A rotor, row by row in Fourier space

(a) A particle on a ring has H = p² + V on 2π-periodic functions, with p = −i d/dθ and V = −4 cos θ + cos 3θ. Enclose its lowest energy E₀.
(b) As in (a), with H = (p − 1/4)² + V.

Bounds are rounded outwards (lower ones down, upper ones up). Gaps and percentages come from the rounded numbers as printed.

(a) On e^(inθ), H has the diagonal dₙ = n², with −2 at distance 1 and 1/2 at distance 3. For weights wₙ > 0, 2|ab| ≤ ta² + b²/t with t = wₘ/wₙ on each link shows that H ≥ E if (dₙ − E)wₙ ≥ Σ|Hₙₘ|wₘ, summed over m ≠ n, in every row. Start from w = 1 and raise the weights to the least integers that work.

For E = −3 the weights are 2, 5, 12, 17, 12, 5, 2 at n = −3, …, 3, and by symmetry half the rows suffice:
  n = 0: 3·17 = 51 ≥ 2(12 + 12) + (1/2)(2 + 2) = 50
  n = 1: 4·12 = 48 ≥ 2(17 + 5) + (1/2)(5 + 1) = 47
  n = 2: 7·5 = 35 ≥ 2(12 + 2) + (1/2)(12 + 1) = 69/2
  n = 3: 12·2 = 24 ≥ 2(5 + 1) + (1/2)(17 + 1) = 21
Further out w = 1, the left side is at least 19 and the right at most 25/2. So E₀ ≥ −3.

For E = −35/12 the weights are 2, 6, 17, 42, 60, 42, 17, 6, 2 at n = −4, …, 4, and by symmetry half the rows suffice:
  n = 0: (35/12)·60 = 175 ≥ 2(42 + 42) + (1/2)(6 + 6) = 174
  n = 1: (47/12)·42 = 329/2 ≥ 2(60 + 17) + (1/2)(17 + 2) = 327/2
  n = 2: (83/12)·17 = 1411/12 ≥ 2(42 + 6) + (1/2)(42 + 1) = 235/2
  n = 3: (143/12)·6 = 143/2 ≥ 2(17 + 2) + (1/2)(60 + 1) = 137/2
  n = 4: (227/12)·2 = 227/6 ≥ 2(6 + 1) + (1/2)(42 + 1) = 71/2
Further out w = 1, the left side is at least 335/12 and the right at most 15. So E₀ ≥ −35/12 > −2.917.

The amplitudes −1, −1, 4, 17, 27, 17, 4, −1, −1 from n = −4 give E₀ ≤ [16 + 9 + 64 + 289 + 289 + 64 + 9 + 16 − 4(1 − 4 + 68 + 459 + 459 + 68 − 4 + 1) + (−17 − 27 + 68 + 68 − 27 − 17)]/(1 + 1 + 16 + 289 + 729 + 289 + 16 + 1 + 1) = −3388/1343 < −2.522.

So −2.917 ≤ E₀ ≤ −2.522, a gap of 38% of the zero-point energy (1.03). Numerically (uncertified) E₀ ≈ −2.5323. On the same scale the lower bounds −3.000 and −2.917 miss it by 45% and 37%, and the upper by 1.0%. Weights ignore the links' signs, and so can't pass about −2.890, the numerical level with every link made negative.

(b) On e^(inθ), H has the diagonal dₙ = (n − 1/4)², with −2 at distance 1 and 1/2 at distance 3.

For E = −3 the weights are 2, 5, 11, 18, 15, 7, 3 at n = −3, …, 3:
  n = −3: (217/16)·2 = 217/8 ≥ 2(1 + 5) + (1/2)(1 + 18) = 43/2
  n = −2: (129/16)·5 = 645/16 ≥ 2(2 + 11) + (1/2)(1 + 15) = 34
  n = −1: (73/16)·11 = 803/16 ≥ 2(5 + 18) + (1/2)(1 + 7) = 50
  n = 0: (49/16)·18 = 441/8 ≥ 2(11 + 15) + (1/2)(2 + 3) = 109/2
  n = 1: (57/16)·15 = 855/16 ≥ 2(18 + 7) + (1/2)(5 + 1) = 53
  n = 2: (97/16)·7 = 679/16 ≥ 2(15 + 3) + (1/2)(11 + 1) = 42
  n = 3: (169/16)·3 = 507/16 ≥ 2(7 + 1) + (1/2)(18 + 1) = 51/2
Further out w = 1, the left side is at least 273/16 and the right at most 16. So E₀ ≥ −3.

For E = −35/12 the weights are 2, 6, 17, 44, 74, 62, 28, 10, 4 at n = −4, …, 4:
  n = −4: (1007/48)·2 = 1007/24 ≥ 2(1 + 6) + (1/2)(1 + 44) = 73/2
  n = −3: (647/48)·6 = 647/8 ≥ 2(2 + 17) + (1/2)(1 + 74) = 151/2
  n = −2: (383/48)·17 = 6511/48 ≥ 2(6 + 44) + (1/2)(1 + 62) = 263/2
  n = −1: (215/48)·44 = 2365/12 ≥ 2(17 + 74) + (1/2)(2 + 28) = 197
  n = 0: (143/48)·74 = 5291/24 ≥ 2(44 + 62) + (1/2)(6 + 10) = 220
  n = 1: (167/48)·62 = 5177/24 ≥ 2(74 + 28) + (1/2)(17 + 4) = 429/2
  n = 2: (287/48)·28 = 2009/12 ≥ 2(62 + 10) + (1/2)(44 + 1) = 333/2
  n = 3: (503/48)·10 = 2515/24 ≥ 2(28 + 4) + (1/2)(74 + 1) = 203/2
  n = 4: (815/48)·4 = 815/12 ≥ 2(10 + 1) + (1/2)(62 + 1) = 107/2
Further out w = 1, the left side is at least 1223/48 and the right at most 49/2. So E₀ ≥ −35/12 > −2.917.

The amplitudes −1, 2, 12, 24, 19, 6, 0, −1 from n = −3 give E₀ ≤ [169/16 + 81/4 + 225 + 36 + 3249/16 + 441/4 + 225/16 − 4(−2 + 24 + 288 + 456 + 114) + (−24 + 38 + 72 − 19)]/(1 + 4 + 144 + 576 + 361 + 36 + 1) < −2.523.

So −2.917 ≤ E₀ ≤ −2.523, a gap of 38% of the zero-point energy (1.03). Numerically (uncertified) E₀ ≈ −2.5320. On the same scale the lower bounds −3.000 and −2.917 miss it by 45% and 37%, and the upper by 0.87%. Weights ignore the links' signs, and so can't pass about −2.890, the numerical level with every link made negative.